The saturation field of a spin-½ Heisenberg strip with three sites, one triangle and six squares per cell

Each cell n ∈ ℤ has spins aₙ, bₙ and cₙ of length ½ (ħ = 1), and

H = H₀ − h Sᶻ_total, with H₀ = Σₙ [aₙ·bₙ + aₙ·cₙ + aₙ·aₙ₊₁ + bₙ·cₙ + bₙ·cₙ₊₁ + cₙ·bₙ₊₁ + cₙ·aₙ₊₂].

Bracket h_sat, the least h at which the polarized state is a ground state.

Upper bounds are rounded up.

The polarized state has ⟨H₀⟩ = 1.75 per cell. A magnon (one spin lowered by a step) of momentum k costs an eigenvalue of h + T, where the Hermitian matrix T has

T_aa = −2.5 + cos k, T_bb = −2, T_cc = −2.5, T_ab = 0.5, T_ac = 0.5 (1 + e^(−2ik)), T_bc = 0.5 + cos k.

With u = cos k, det(h + T) = h³ + uh² − 7h² − 2u²h − 5.5uh + 15.75h + 4u² + 7.25u − 11.25. This is h(h² − 6h + 8.25) at k = 0 and (h − 2)(h² − 6h + 7.25) at k = π. Over all k, the largest root in h occurs at k = π. Below it a magnon lowers the energy, so h_sat ≥ h₁ = (6 + √7)/2 ≈ 4.322876.

For each spin let ν = ½ − Sᶻ and β = S⁺. Then, summing the quadratic form over sites, H = const + β†(h + T)β + V, with

V = Σₙ [ν(aₙ)ν(bₙ) + ν(aₙ)ν(cₙ) + ν(aₙ)ν(aₙ₊₁) + ν(bₙ)ν(cₙ) + ν(bₙ)ν(cₙ₊₁) + ν(cₙ)ν(bₙ₊₁) + ν(cₙ)ν(aₙ₊₂)].

Every part is nonnegative at h₁, so h_sat = h₁ exactly.

For comparison, H is the sum of the translates of

K = a₂·b₂ + a₂·c₂ + a₂·a₃ + (1/2) (b₁·c₁ + b₂·c₂) + b₁·c₂ + c₁·b₂ + c₁·a₃ − h[(1/2) (aᶻ₂ + aᶻ₃ + bᶻ₁ + bᶻ₂ + cᶻ₁ + cᶻ₂)],

whose polarized state lies below all its states with 1, 2, 3 and 4 magnons beyond h ≈ 4.61803, 3.780, 3.039 and 1.890 respectively (no larger number needs more than the highest of these), so h_sat ≤ 4.619. Adding to K the best terms that cancel between translates gives 4.32288.

With coupling g on cₙ·aₙ₊₂, the cluster a₁…b₃ confirms each h₁ as h_sat to 0.00001:

g | h₁ | reached at
−1 | (4 + √7)/2 ≈ 3.3229 | k = 0
0.25 | (21 + √73)/8 ≈ 3.6930 | k = π
0.5 | (11 + √21)/4 ≈ 3.8956 | k = π
1.5 | (13 + √37)/4 ≈ 4.7707 | k = π
2 | (7 + 2√3)/2 ≈ 5.2321 | k = π
3 | (8 + √19)/2 ≈ 6.1794 | k = π